Density-matrix bounds for quartet BP⁺ as its bond stretches, (7e, 8o)

The bond length is set to r = 1.6, 1.85, 2.2, 2.7, 3.1, 3.7 and 4.6 Å. At each point H is the Coulomb Hamiltonian of 7 electrons in the 8 natural orbitals of a ⁴A₂ CASSCF/cc-pVDZ solution, with 6 inner orbitals (4 a₁, 1 b₁, 1 b₂) kept full. This finite model is defined by its integrals in double precision, and its lower bounds say nothing about the continuum.

Orbitals at 1.85 Å (C2v labels; main atomic weights):
1 (a₁): σ; P 3s 62%, B 2s 16%
2 (a₁): σ; P 3p 45%, B 2s 29%
3 (a₁): σ on B; B 2p 50%, B 2s 39%
4 (b₁), 5 (b₂): π; P 3p 74%, B 2p 25%
6 (b₁), 7 (b₂): π*; B 2p 65%, P 3p 25%, non-valence 10%
8 (a₁): σ*; P 3p 38%, B 2p 28%, non-valence 12%

E(r) is H's lowest quartet eigenvalue, in millihartree (mEh) from −364.998 hartree. The correlation energy will mean its depth below Φ, the high-spin determinant of these orbitals with most weight in that state. How do the lower bounds hold up along this path, and what do they prove about its shape?

Energy bounds are rounded outwards (lower ones down, upper ones up). The gaps and percentages that follow come from the printed numbers.

⟨H⟩ is linear in the one- and two-electron density matrices (the moments), so its minimum under conditions that every state obeys is a lower bound, here certified in interval arithmetic. The minimizing moments are called the optimum. With annihilators a, occupations n = a†a and their total N, ⟨B†B⟩ ≥ 0 for any linear combination B of monomials aa (D), a†a† (Q) or a†a (G). For aaa (T1) or a†aa (T2), the three-electron terms cancel in ⟨B†B + BB†⟩ ≥ 0. With S_z = S = 3/2, the sum rules are ⟨X(N↑ − 5)⟩ = ⟨X(N↓ − 2)⟩ = ⟨XS₊⟩ = 0 for X = 1 or a†a.

Full CI gives the trial state Ψ (⁴A₂), which is numerically exact, so the gaps below are the lower bounds' own slack.
r | natural occupations | weight of Φ | correlation energy | E ≤
1.6 Å | 1.98 1.94 1.00 1.00 1.00 0.03 0.03 0.02 | 0.95 | 57.7 | −27.886
1.85 Å | 1.98 1.93 1.00 0.99 0.99 0.04 0.04 0.03 | 0.93 | 65.6 | −66.084
2.2 Å | 1.98 1.89 1.00 0.99 0.99 0.05 0.05 0.05 | 0.90 | 75.6 | −51.458
2.7 Å | 1.99 1.85 1.00 1.00 1.00 0.06 0.06 0.05 | 0.90 | 65.0 | −28.354
3.1 Å | 2.00 1.84 1.00 1.00 1.00 0.06 0.06 0.05 | 0.91 | 59.2 | −17.924
3.7 Å | 2.00 1.84 1.00 1.00 1.00 0.06 0.06 0.05 | 0.92 | 57.7 | −9.854
4.6 Å | 2.00 1.83 1.00 1.00 1.00 0.06 0.06 0.06 | 0.92 | 57.9 | −5.047

Lower bounds, with each gap as a share of the correlation energy:
r | DQ | DQG | DQG+T1 | DQG+T1+T2
1.6 Å | −328 (520%) | −36.22 (14%) | −30.97 (5.3%) | −28.030 (0.25%)
1.85 Å | −460 (600%) | −75.85 (15%) | −70.29 (6.4%) | −66.377 (0.45%)
2.2 Å | −592 (715%) | −61.82 (14%) | −57.31 (7.7%) | −52.059 (0.79%)
2.7 Å | −663 (976%) | −36.07 (12%) | −32.68 (6.7%) | −28.713 (0.55%)
3.1 Å | −702 (1156%) | −22.48 (7.7%) | −20.18 (3.8%) | −18.048 (0.21%)
3.7 Å | −772 (1321%) | −12.24 (4.1%) | −10.670 (1.4%) | −9.877 (0.040%)
4.6 Å | −872 (1497%) | −7.83 (4.8%) | −5.601 (0.96%) | −5.053 (0.010%)
mean seconds | 0.3 | 0.6 | 1.2 | 9.5

Next is the DQG optimum, uncertified. An eigenvalue is the least value of a condition's mean square over B with coefficients of norm 1 (– if above −10⁻⁵).
r | DQG gap | largest difference from Ψ's occupations | T1 eigenvalue | T2 eigenvalue | gap closed by T1
1.6 Å | 8.334 | 0.023 | −0.012 | −0.015 | 63%
1.85 Å | 9.766 | 0.028 | −0.016 | −0.016 | 57%
2.2 Å | 10.362 | 0.026 | −0.011 | −0.017 | 44%
2.7 Å | 7.716 | 0.018 | −0.0096 | −0.017 | 44%
3.1 Å | 4.556 | 0.016 | −0.0080 | −0.015 | 50%
3.7 Å | 2.386 | 0.014 | −0.0062 | −0.016 | 66%
4.6 Å | 2.783 | 0.021 | −0.0068 | −0.016 | 80%

At 1.85 Å, Ψ has the leading weights |22111000⟩ 0.930, |22100110⟩ 0.0063, |11121100⟩ 0.0051 (digits are occupations of that point's natural orbitals, in order). The DQG optimum violates T1, for example on orbitals 1 [σ] and 6, 7 [π*]. For B = a₇↑a₆↑a₁↓ (braces are anticommutators), {B†, B} = n₁↓n₆↑n₇↑ + (1−n₁↓)(1−n₆↑)(1−n₇↑) = 1 − n₁↓ − n₆↑ − n₇↑ + n₁↓n₆↑ + n₁↓n₇↑ + n₆↑n₇↑ has the mean 0.012 in Ψ, but −0.003 in that optimum. Alone, this inequality gives E ≥ −75.82, closing 0.3% of the gap.

That optimum also violates T2, for example on orbitals 1 [σ], 4, 5 [π] and 6, 7 [π*]. Take B₁ = a†₇↑a₄↑a₁↓ and B₂ = a†₅↑a₆↑a₁↓.
rounded mean of | Ψ | DQG
{B₁†, B₁} = n₁↓n₄↑(1−n₇↑) + (1−n₁↓)(1−n₄↑)n₇↑ = n₇↑ + n₁↓n₄↑ − n₁↓n₇↑ − n₄↑n₇↑ | 0.947 | 0.946
{B₂†, B₂} = n₁↓(1−n₅↑)n₆↑ + (1−n₁↓)n₅↑(1−n₆↑) | 0.016 | 0.004
{B₁†, B₂} = −[n₁↓ + (1−n₁↓)]a†₄↑a†₅↑a₇↑a₆↑ = −a†₄↑a†₅↑a₇↑a₆↑ | −0.078 | −0.087
In the last column the cross term's size exceeds the Cauchy–Schwarz limit √(0.946×0.004) = 0.062. For B = B₁ + 8B₂, ⟨B†B + BB†⟩ = 0.946 + 64×0.004 − 16×0.087 = −0.190, against 0.723 in Ψ. Alone, this 2×2 block gives E ≥ −75.82, closing 0.3% of the gap.

At 2.2 Å, where the DQG gap is largest in mEh, Ψ has the leading weights |22111000⟩ 0.899, |21111001⟩ 0.016, |20111200⟩ 0.0097. The DQG optimum violates T1, for example on orbitals 1 [mainly s (σ)], 4, 5 [π] and 6, 7 [π*]. Take B₁ = a₅↑a₄↑a₁↓ and B₂ = a₇↑a₆↑a₁↓.
rounded mean of | Ψ | DQG
{B₁†, B₁} = n₁↓n₄↑n₅↑ + (1−n₁↓)(1−n₄↑)(1−n₅↑) = 1 − n₁↓ − n₄↑ − n₅↑ + n₁↓n₄↑ + n₁↓n₅↑ + n₄↑n₅↑ | 0.9533 | 0.9351
{B₂†, B₂} = n₁↓n₆↑n₇↑ + (1−n₁↓)(1−n₆↑)(1−n₇↑) | 0.0107 | −0.0004
{B₁†, B₂} = [n₁↓ + (1−n₁↓)]a†₄↑a†₅↑a₇↑a₆↑ = a†₄↑a†₅↑a₇↑a₆↑ | −0.0483 | −0.0515
The last column's −0.0004 for B₂ is already impossible, and the cross term makes it worse. For B = B₁ + 11B₂, ⟨B†B + BB†⟩ = 0.9351 − 121×0.0004 − 22×0.0515 = −0.2463, against 1.1854 in Ψ. Alone, this 2×2 block gives E ≥ −61.80, closing 0.2% of the gap.

That optimum also violates T2, for example on orbitals 4, 5 [π] and 6, 7 [π*]. Take B₁ = a†₅↓a₅↑a₄↑ and B₂ = a†₅↓a₇↑a₆↑.
rounded mean of | Ψ | DQG
{B₁†, B₁} = n₄↑n₅↑(1−n₅↓) + (1−n₄↑)(1−n₅↑)n₅↓ = n₅↓ + n₄↑n₅↑ − n₄↑n₅↓ − n₅↑n₅↓ | 0.9574 | 0.9418
{B₂†, B₂} = (1−n₅↓)n₆↑n₇↑ + n₅↓(1−n₆↑)(1−n₇↑) | 0.0057 | 0.0011
{B₁†, B₂} = [(1−n₅↓) + n₅↓]a†₄↑a†₅↑a₇↑a₆↑ = a†₄↑a†₅↑a₇↑a₆↑ | −0.0483 | −0.0515
In the last column the cross term's size exceeds the Cauchy–Schwarz limit √(0.9418×0.0011) = 0.0322. For B = B₁ + 13B₂, ⟨B†B + BB†⟩ = 0.9418 + 169×0.0011 − 26×0.0515 = −0.2113, against 0.6649 in Ψ. Alone, this 2×2 block gains next to nothing.

At 4.6 Å, Ψ has the leading weights |22111000⟩ 0.916, |20111200⟩ 0.028, |20111020⟩ 0.028. The DQG optimum violates T1, for example on orbitals 2 [B 2sσ], 6, 7 [B 2pπ] and 8 [B 2pσ]. Take B₁ = a₈↓a₇↓a₇↑, B₂ = a₈↓a₆↓a₆↑ and B₃ = a₈↓a₂↓a₂↑.
rounded mean of | Ψ | DQG
{B₁†, B₁} = n₇↑n₇↓n₈↓ + (1−n₇↑)(1−n₇↓)(1−n₈↓) = 1 − n₇↑ − n₇↓ − n₈↓ + n₇↑n₇↓ + n₇↑n₈↓ + n₇↓n₈↓ | 0.945 | 0.930
{B₂†, B₂} = n₆↑n₆↓n₈↓ + (1−n₆↑)(1−n₆↓)(1−n₈↓) | 0.945 | 0.930
{B₃†, B₃} = n₂↑n₂↓n₈↓ + (1−n₂↑)(1−n₂↓)(1−n₈↓) | 0.056 | 0.053
{B₁†, B₂} = [n₈↓ + (1−n₈↓)]a†₇↑a†₇↓a₆↓a₆↑ = a†₇↑a†₇↓a₆↓a₆↑ | 0.028 | 0.032
{B₁†, B₃} = [n₈↓ + (1−n₈↓)]a†₇↑a†₇↓a₂↓a₂↑ = a†₇↑a†₇↓a₂↓a₂↑ | −0.160 | −0.169
{B₂†, B₃} = [n₈↓ + (1−n₈↓)]a†₆↑a†₆↓a₂↓a₂↑ = a†₆↑a†₆↓a₂↓a₂↑ | −0.160 | −0.169
For B = B₁ + B₂ + 5B₃, the last column gives ⟨B†B + BB†⟩ = 0.930 + 0.930 + 25×0.053 + 2×0.032 − 10×0.169 − 10×0.169 = −0.131, against 0.146 in Ψ. Alone, this 3×3 block, the better of two tried, gives E ≥ −7.35, closing 17% of the gap.

One point's lower bound and another's upper bound enclose E(4.6 Å) − E(1.85 Å), which the trial energies put at 61.037.
conditions | at least | at most | width over that
DQG | −7.83 − (−66.084) = 58.254 | −5.047 − (−75.85) = 70.803 | 21%
DQG+T1 | −5.601 − (−66.084) = 60.483 | −5.047 − (−70.29) = 65.243 | 7.8%
DQG+T1+T2 | −5.053 − (−66.084) = 61.031 | −5.047 − (−66.377) = 61.33 | 0.49%
DQG proves that 1.85 Å is the lowest of these points in this orbital space, whereas DQ cannot rule out 1.6 Å, 2.2 Å, 2.7 Å, 3.1 Å, 3.7 Å or 4.6 Å.